Electrons at fillings 2/11, 1/3 and 3/7 of the lowest Landau level, with softened Coulomb repulsion

Spin-polarized electrons on the infinite plane are confined to the lowest Landau level, with ν particles per flux quantum. Lengths are in magnetic lengths ℓ, and energies in e²/ℓ. The Coulomb law is softened over a length 1.5. The pair potential is v(r) = 1/√(r² + 2.25), with transform v̂(k) = 2π exp(−1.5k)/k. We bound ε, the least interaction energy per particle less the uniform mean field, in this projected model.

Bounds are rounded outwards: lower ones and their terms down, and upper ones (the trial states' energies) up. Gaps and percentages come from the printed numbers.

The guiding centres Rⱼ have a structure factor s = ⟨|Σⱼ exp(ik·Rⱼ)|²⟩/N ≥ 0, averaged over angles and without the mean density's peak. Write x = k² and [f] = ∫s f exp(−x/2) dx. A particle has on average aₘ = 2ν − 2(−1)ᵐ + [Lₘ] ≥ 0 partners of relative angular momentum m, with Laguerre's Lₘ(x). The statistics make aₘ = 0 for even m. With U = v̂/(4π), ε = ε₀ + [U]/2, where ε₀ = −½∫U exp(−x/2) dx = −0.25791, rounded down. Since s ≥ 0, any W ≤ U has [W] ≤ [U]. A certificate is a W whose moment the constraints bound from below. Interval arithmetic proves each inequality for all x > 0.

Those are the pair constraints. For three-fermion operators O, ⟨O†O + OO†⟩ ≥ 0 gives matrix conditions on the same unknowns. T2 is for a pair with odd m and a hole with angular momentum j about it, up to some m + j. Its diagonal is aₘ/4 + [ψ] ≥ 1, where ψ = 2(i!/(i + l)!) xˡ Lᵢ⁽ˡ⁾(x)² exp(−x/2), i = min(m, j) and l = |m − j|. T1 is for three particles, up to some total angular momentum, and starts with 3a₁ + a₃ ≥ 16 − 16/(3ν).

ν = 2/11. Use T2 for m = 3 and j = 5, with ψ = (1/10)x²(10 − 10x + (5/2)x² − (1/6)x³)² exp(−x/2).
W = 0.1056L₀ + 0.0471L₁ + 0.0164L₂ + 0.0049L₃ + 0.002ψ = 0.174 − 0.0946x + 0.0311x²/2 − 0.0049x³/6 + 0.002ψ ≤ U

x | 0.5 | 1 | 1.7 | 4 | 7.4 | 10 | 14.2
U | 0.2448 | 0.1116 | 0.0542 | 0.0124 | 0.0031 | 0.0014 | 0.0005
W | 0.1317 | 0.0948 | 0.0542 | −0.0077 | 0.0023 | −0.0277 | −0.0045

So [W] = 0.142 − 0.348ν + 0.0471a₁ + 0.0044a₃ + 0.002(a₃/4 + [ψ] − 1), and ε ≥ −0.25791 + 0.03936 = −0.21855.

ν = 1/3. Use T2 for m = 1 and j = 2, with ψ = x(2 − x)² exp(−x/2). The optimum with pair constraints alone violates it, with a₁/4 + [ψ] = 0.851.
W = 0.07697L₀ + 0.029005L₁ + 0.00608L₂ + 0.0007L₃ + 0.00626ψ = 0.112755 − 0.043265x + 0.00818x²/2 − 0.0007x³/6 + 0.00626ψ ≤ U

x | 0.5 | 1 | 2.4 | 4 | 6.3 | 10 | 13.9
U | 0.2448 | 0.1116 | 0.0316 | 0.0124 | 0.0046 | 0.0014 | 0.0005
W | 0.0976 | 0.0773 | 0.0316 | 0.0112 | 0.0046 | −0.0006 | 0.0001

So [W] = 0.11295 − 0.22551ν + 0.02744a₁ + 0.0007a₃ + 0.00626(a₁/4 + [ψ] − 1), and ε ≥ −0.25791 + 0.01889 = −0.23902.

ν = 3/7.
W = 0.07201L₀ + 0.02462L₁ + 0.00765L₂ + 0.0025L₃ = 0.10678 − 0.04742x + 0.01515x²/2 − 0.0025x³/6 ≤ U

x | 0.5 | 1 | 2 | 2.9 | 4 | 6.4 | 10 | 15
U | 0.2448 | 0.1116 | 0.0424 | 0.0228 | 0.0124 | 0.0044 | 0.0014 | 0.0004
W | 0.0849 | 0.0665 | 0.0389 | 0.0228 | 0.0116 | 0.0043 | −0.0266 | −0.3064

So [W] ≥ 0.02244 + 0.01712a₁ + 0.0025(3a₁ + a₃ − 32/9), and ε ≥ −0.25791 + 0.01122 = −0.24669.

Upper bounds come from Hartree–Fock states. Uniform occupation gives νε₀, and each density wave adds its direct energy less its exchange.

State | ν = 2/11 | ν = 1/3 | ν = 3/7
uniform occupation | −0.0468 | −0.0859 | −0.1105
stripes | −0.1750 (period 5.6) | −0.2027 (period 4.7) | −0.2130 (period 4.5)
triangular Wigner crystal | −0.2016 | −0.2192 | −0.2231
triangular crystal of 2-particle bubbles | −0.1566 | −0.2047 | −0.2177

Optimized lower bounds follow, first from the pair constraints up to a given m, and last with one group of them left out.

Constraints | ν = 2/11 | ν = 1/3 | ν = 3/7 | Time
s ≥ 0 alone | −0.2580 | −0.2580 | −0.2580 | –
m ≤ 1 | −0.2329 | −0.2436 | −0.2487 | 0.04 s
m ≤ 3 | −0.2186 | −0.2400 | −0.2481 | 0.04 s
m ≤ 5 | −0.2135 | −0.2400 | −0.2474 | 0.04 s
m ≤ 7 | −0.2121 | −0.2400 | −0.2474 | 0.05 s
m ≤ 11 | −0.2119 | −0.2395 | −0.2472 | 0.1 s
m ≤ 15 | −0.2119 | −0.2393 | −0.2472 | 0.09 s
m ≤ 19 | −0.2118 | −0.2393 | −0.2472 | 0.1 s
pairs and T1 to 15 | −0.2118 | −0.2393 | −0.2459 | 0.2 s
pairs and T2 to 4 | −0.2118 | −0.2388 | −0.2471 | 0.1 s
pairs and T2 to 10 | −0.2117 | −0.2362 | −0.2415 | 0.3 s
pairs and T1 to 15 and T2 to 16 | −0.2114 | −0.2349 | −0.2409 | 1.2 s
m ≤ 19 without the statistics' zeros | −0.2119 | −0.2398 | −0.2478 | –
m ≤ 19 without aₘ ≥ 0 | −0.2461 | −0.2483 | −0.2497 | –

With gaps relative to the best trial state's gain over uniform occupation:
At ν = 2/11, −0.2114 ≤ ε ≤ −0.2016 (6.3%); T1 and T2 close 3.9% of the gap that pairs leave.
At ν = 1/3, −0.2349 ≤ ε ≤ −0.2192 (12%); T1 and T2 close 22% of the gap that pairs leave.
At ν = 3/7, −0.2409 ≤ ε ≤ −0.2231 (16%); T1 and T2 close 26% of the gap that pairs leave.

The first amplitudes at the relaxations' optima are uncertified, and 0 means under 0.0005.

m | 1 | 3 | 5 | 7
pseudopotential Vₘ | 0.347 | 0.252 | 0.206 | 0.178
ν = 2/11: aₘ with pair constraints | 0 | 0 | 0 | 0
with T1 and T2 | 0 | 0 | 0 | 0.58
in the best trial state | 0.01 | 0.09 | 0.46 | 1.09
ν = 1/3: aₘ with pair constraints | 0 | 0.38 | 4.94 | 0.91
with T1 and T2 | 0 | 1.57 | 2.14 | 0.96
in the best trial state | 0.28 | 1.40 | 2.08 | 1.52
ν = 3/7: aₘ with pair constraints | 0 | 2.89 | 3.65 | 0
with T1 and T2 | 0.27 | 2.93 | 1.96 | 1.00
in the best trial state | 0.74 | 2.21 | 2.08 | 1.27